Heat-bath dynamics of sequences of 4 letters with forbidden neighbours

Each site of an infinite chain holds one of a, b, c, d. There may be no string cd, dc or dd. All allowed configurations have equal weight. At rate 1 each site is redrawn given all the others. Bound the generator's gap Δ in equilibrium.

All bounds are rounded outwards (lower ones down, upper ones up). The percentage width comes from the printed bounds, as does the percentage after “at least”, which is rounded down.

Minus the generator is H = Σhᵢ, with projectors hᵢ = 1 − (conditional average over site i). In each context, with a dot for that site, the odds of a:b:c:d are
1:1:1:1 in a·a a·b b·a b·b
1:1:1:0 in a·c b·c c·a c·b c·c
1:1:0:0 in a·d b·d c·d d·a d·b d·c d·d
The moves connect all fillings of 2 or more sites, so only constants are invariant.

Path coupling gives Δ ≥ κ if a one-site difference between two copies always heals faster, by κ, than it spreads. The same update rule extends to forbidden configurations, so the copies may pass through those. The difference heals at rate 1, and spreads at the total variation by which it shifts a neighbour's law. When the site beyond is a, b, c, d, that is:
difference | either side | worst total
a/b | 0, 0, 0, 0 | 0
a/c | 1/4, 1/4, 0, 0 | 1/2
a/d | 1/2, 1/2, 1/3, 0 | 1
b/c | 1/4, 1/4, 0, 0 | 1/2
b/d | 1/2, 1/2, 1/3, 0 | 1
c/d | 1/3, 1/3, 1/3, 0 | 2/3
So κ = 1 − 1 = 0, which fails.

H² is H plus anticommutators, and only nearby ones can be negative. They obey {hᵢ,hⱼ} ≥ −c(hᵢ + hⱼ), with c the largest canonical correlation below 1 between the two sites, given the rest. The leading cases, one for each nonzero value:
context | joint weights | c²
a··a | [[1,1,1,1], [1,1,1,1], [1,1,1,0], [1,1,0,0]] | 144x² − 28x + 1 = 0, x = (7 + √13)/72
a··c | [[1,1,1,0], [1,1,1,0], [1,1,1,0], [1,1,0,0]] | 1/12
So c ≤ 0.384: H² ≥ (1 − 2c)H gives Δ ≥ 0.232.

The transfer matrix on a, b, c, d is [[1,1,1,1], [1,1,1,1], [1,1,1,0], [1,1,0,0]]. From (x + 1)x(x² − 4x + 2) = 0 its top eigenvalue is 2 + √2, with eigenvector (1, 1, 0.8284, 0.5858). Unrounded, these give P(aa) = 0.0967, P(ab) = 0.0967, P(ac) = 0.0801, P(ad) = 0.0566, P(ba) = 0.0967, P(bb) = 0.0967, P(bc) = 0.0801, P(bd) = 0.0566, P(ca) = 0.0801, P(cb) = 0.0801, P(cc) = 0.0664, P(da) = 0.0566, P(db) = 0.0566.

Upper bounds. A test function Σₓe^(ikx)uₓ gives Δ ≤ f/S, its Dirichlet form over its variance, per site. Below, [w] is 1 where the string w occurs and 0 elsewhere. For u = [d] at k = π, f sums probability × rate × |change|² over one direction of each move that contributes: (d→a) 0.11327 × 1/4 × 1; (d→b) 0.11327 × 1/4 × 1; (d→c) 0.11327 × 1/4 × 1. S is the Fourier sum of the covariances at all distances, and both come from unrounded values. The best few distinct bounds from each length of string, with k the best multiple of π/2 or π/3 for each u:
u | mean | covariance at distance 0, 1, … | k | S | f | Δ ≤
[c] | 0.227 | 0.175, 0.0150, 0.00698 | 0 | 0.2197 | 0.1605 | 0.731
[d] | 0.113 | 0.100, −0.0128, 0.00660 | π | 0.1436 | 0.08495 | 0.592
[a] − [d] | 0.217 | 0.396, −0.0636, 0.0193 | π | 0.578 | 0.354 | 0.613
[c] − [d] | 0.113 | 0.327, 0.0535, 0.00994 | 0 | 0.4576 | 0.3021 | 0.661
[ad] | 0.0566 | 0.0534, −0.00321, 0.00165 | π | 0.0642 | 0.0708 | 1.11
[cc] | 0.0664 | 0.0619, 0.0150, 0.00129 | 0 | 0.09583 | 0.1144 | 1.20
Optimizing u on 2, 3, 4, 5 sites (9, 32, 108, 370 parameters, 0.8 s) gives Δ ≤ 0.447, 0.43636, 0.43632, 0.43632 at k = π.

Lower bounds. Let εₘ be the least nonzero level of m consecutive terms with the worst fixed boundary. Terms more than 1 apart commute, so their products are ≥ 0, and ‖h‖ ≤ 1. Squaring the block and adding its translates, as Knabe did, then gives Δ ≥ (mεₘ − 1)/(m − 1). Gosset and Mozgunov's weights j(m + 1 − j) on the terms give (25/21)(ε₄ − 1/5) at m = 4. A semidefinite program also finds a γ for which H² − γH splits into positive m-term pieces and positive distant products, so Δ ≥ γ.
m | largest matrix | εₘ ≥ | that boundary | Knabe | Gosset–Mozgunov | unknowns in the program | γ | seconds
2 | 13 | 0.6162 | a…a | 0.2324 | 0.2324 | 46 | 0.275 | 0.1
3 | 45 | 0.5410 | a…a | 0.3115 | 0.334 | 716 | 0.424 | 0.5
4 | 153 | 0.5075 | a…a | 0.343 | 0.366 | 8971 | 0.43611 | 80

So 0.43611 ≤ Δ ≤ 0.43632, a width of 0.048% of the upper bound. The level ε₄ exceeds Δ by at least 16%.